Casimir inequalities for a spin-(½, ½, 1, 3/2) Heisenberg strip with four sites, one triangle and one pendant spin per cell

Each cell n ∈ ℤ has spins aₙ, bₙ, cₙ and dₙ of lengths ½, ½, 1 and 3/2 (ħ = 1), and

H = Σₙ [aₙ·bₙ + aₙ·cₙ + bₙ·cₙ + cₙ·dₙ + cₙ·aₙ₊₁].

Bound the ground-state energy per cell, e, in exact rationals by adding angular momenta.

Bounds and percentage ranges are rounded outwards (lower ends down, upper ends up), but a fraction's decimal after ≈ is rounded to the nearest. The gap and percentages come from the printed bounds.

Averaged over n, let x = ⟨aₙ·bₙ⟩, y = ⟨aₙ·cₙ⟩, z = ⟨bₙ·cₙ⟩, u = ⟨cₙ·dₙ⟩ and v = ⟨cₙ·aₙ₊₁⟩, so that e = x + y + z + u + v. A block here is two groups of spins, with one coupling inside each and one between them. The pairs in a group of total length A add up to [A(A + 1) − Σs(s + 1)]/2, and groups of lengths A ≥ B have a scalar product in [−B(A + 1), AB]. A block's lowest level is a linear inequality on the means, and a linear program combines these.

Single bonds give x ≥ −3/4, y ≥ −1, z ≥ −1, u ≥ −5/2 and v ≥ −1, so e ≥ −3/4 − 1 − 1 − 5/2 − 1 = −25/4 = −6.25.

Blocks of three spins:
- With a₁ + b₁ of length 0 or 1, c₁·(a₁ + b₁) + 2 a₁·b₁ is at least 0 − 3/2 = −3/2 or −2 + 1/2 = −3/2, so 2x + y + z ≥ −3/2 (the last optimum had −7/2).
- a₂·(c₁ + c₂) ≥ −½×(2 + 1), so y + v ≥ −3/2 (was −2).
- c₁·(b₁ + d₁) ≥ −1×(2 + 1), so z + u ≥ −3 (was −7/2).
- c₁·(d₁ + a₂) ≥ −1×(2 + 1), so u + v ≥ −3 (was −7/2).
Then e = (1/2)(2x + y + z) + (1/2)(y + v) + (1/2)(z + u) + (1/2)(u + v) ≥ −3/4 − 3/4 − 3/2 − 3/2 = −9/2 = −4.5. An optimal point is x = 0, y = −3/4, z = −3/4, u = −9/4, v = −3/4.

Blocks of four spins:
- c₁·(a₁ + d₁ + a₂) ≥ −1×(5/2 + 1), so y + u + v ≥ −7/2 (was −15/4).
- c₁·(b₁ + d₁ + a₂) ≥ −1×(5/2 + 1), so z + u + v ≥ −7/2 (was −15/4).
Then e = (1/2)(2x + y + z) + (1/2)(y + u + v) + (1/2)(z + u + v) ≥ −3/4 − 7/4 − 7/4 = −17/4 = −4.25. An optimal point is x = −1/4, y = −1/2, z = −1/2, u = −2, v = −1. Such blocks of five or six gain nothing in x, y, z, u and v alone.

Bring in the uncoupled p = ⟨bₙ·dₙ⟩, q = ⟨aₙ·dₙ⟩, r = ⟨bₙ·aₙ₊₁⟩ and t = ⟨aₙ·aₙ₊₁⟩, which must cancel in the end:
- With b₁ + c₁ of length ½ or 3/2, 3 (b₁ + c₁)·(a₁ + d₁ + a₂) + 7 b₁·c₁ is at least −21/4 − 7 = −49/4 or −63/4 + 7/2 = −49/4, so 3x + 3y + 7z + 3u + 3v + 3p + 3r ≥ −49/4.
- With a₁ + c₁ of length ½ or 3/2, 3 (a₁ + c₁)·(b₁ + d₁ + a₂) + 7 a₁·c₁ is at least −21/4 − 7 = −49/4 or −63/4 + 7/2 = −49/4, so 3x + 7y + 3z + 3u + 3v + 3q + 3t ≥ −49/4.
- With a₁ + b₁ of length 0 or 1, −2 d₁·(a₁ + b₁) + 3 a₁·b₁ is at least 0 − 9/4 = −9/4 or −3 + 3/4 = −9/4, so 3x − 2p − 2q ≥ −9/4.
- With a₁ + b₁ of length 0 or 1, −2 a₂·(a₁ + b₁) + a₁·b₁ is at least 0 − 3/4 = −3/4 or −1 + 1/4 = −3/4, so x − 2r − 2t ≥ −3/4.
Then e = (1/12)(3x + 3y + 7z + 3u + 3v + 3p + 3r) + (1/12)(3x + 7y + 3z + 3u + 3v + 3q + 3t) + (1/8)(3x − 2p − 2q) + (1/8)(x − 2r − 2t) + (1/6)(y + u + v) + (1/6)(z + u + v) + (1/6)(u + v) ≥ −49/48 − 49/48 − 9/32 − 3/32 − 7/12 − 7/12 − 1/2 = −49/12 ≈ −4.0833. An optimal point is x = −1/12, y = −1/2, z = −1/2, u = −2, v = −1, p = 5/12, q = 7/12, r = 1/4, t = 1/12.

All two-group blocks of up to six among seven consecutive spins (ordered a₁, b₁, c₁, d₁, a₂, …), with 24 unknowns, give e ≥ −15/4 = −3.75 from 4 inequalities, a separate certificate that is not printed. The uncoupled p, q, r and t were picked with hindsight, by trying subsets of the means in this program's certificate.

From above, take products of blocks in which two groups at full length are coupled to their least total spin. The projection theorem gives the moments, and a bond between blocks has their product. Periods of 1 and 2 cells were searched.
- Single spins, repeated every cell: point a₁, b₁, d₁ up and c₁ down. Then x = 1/4, y = −1/2, z = −1/2, u = −3/2 and v = −1/2, so e ≤ −11/4 = −2.75.
- Pairs, repeated every cell: couple a₁ with b₁ to a singlet, so that ⟨a₁·b₁⟩ = −3/4; couple d₁ with c₁ to total spin ½, pointing up, so that ⟨c₁·d₁⟩ = −5/2, ⟨dᶻ₁⟩ = 5/6 and ⟨cᶻ₁⟩ = −1/3. Then x = −3/4, y = 0, z = 0, u = −5/2 and v = 0, so e ≤ −13/4 = −3.25.
- Up to five spins, repeated every cell: couple b₁ + d₁ + a₂ (spin 5/2) with c₁ to total spin 3/2, pointing up, so that, for example, ⟨c₁·d₁⟩ = −21/10, ⟨b₁·c₁⟩ = −7/10, ⟨dᶻ₁⟩ = 63/50, ⟨bᶻ₁⟩ = 21/50 and ⟨cᶻ₁⟩ = −3/5. Then x = 441/2500, y = −63/250, z = −7/10, u = −21/10 and v = −7/10, so e ≤ −8939/2500 = −3.5756.

Numerically, locally translation-invariant density matrices on 9 spins certify e ≥ −3.7069 (3 s for the best cluster tried), and a matrix-product state of bond dimension 32 certifies e ≤ −3.7015 (0.8 s). The gap between the rational bounds −15/4 (from all two-group blocks) and −8939/2500 is 0.174, about 4.7% of |e| ≈ 3.7015. By the numerical bounds, the rational lower bound's own error is 24 to 28% of that gap.

The matrix-product state has x = 0.221, y = −0.554, z = −0.693, u = −2.051, v = −0.624, p = 0.749, q = 0.684, r = 0.237 and t = 0.216 (uncertified). Its excess over −49/12 is the sum of each inequality's slack times its multiplier:

inequality | slack | multiplier | product
3x + 3y + 7z + 3u + 3v + 3p + 3r ≥ −49/4 | 1.333 | 1/12 | 0.111
3x + 7y + 3z + 3u + 3v + 3q + 3t ≥ −49/4 | 1.631 | 1/12 | 0.136
3x − 2p − 2q ≥ −9/4 | 0.047 | 1/8 | 0.006
x − 2r − 2t ≥ −3/4 | 0.065 | 1/8 | 0.008
y + u + v ≥ −7/2 | 0.271 | 1/6 | 0.045
z + u + v ≥ −7/2 | 0.132 | 1/6 | 0.022
u + v ≥ −3 | 0.325 | 1/6 | 0.054

These products, from the rounded means, add up to 0.382.

With coupling J on the v bonds, e = x + y + z + u + Jv. Keep to coupled pairs. Other blocks then matter too:
- c₁·(a₁ + d₁) ≥ −1×(2 + 1), so y + u ≥ −3.

J | optimal x, y, z, u, v | e ≥
0 to 1 | −1/4, −1/2, −1/2, −5/2, −1/2 | −15/4 − (1/2)J
1 to 4 | −1/4, −1/2, −1/2, −2, −1 | −13/4 − J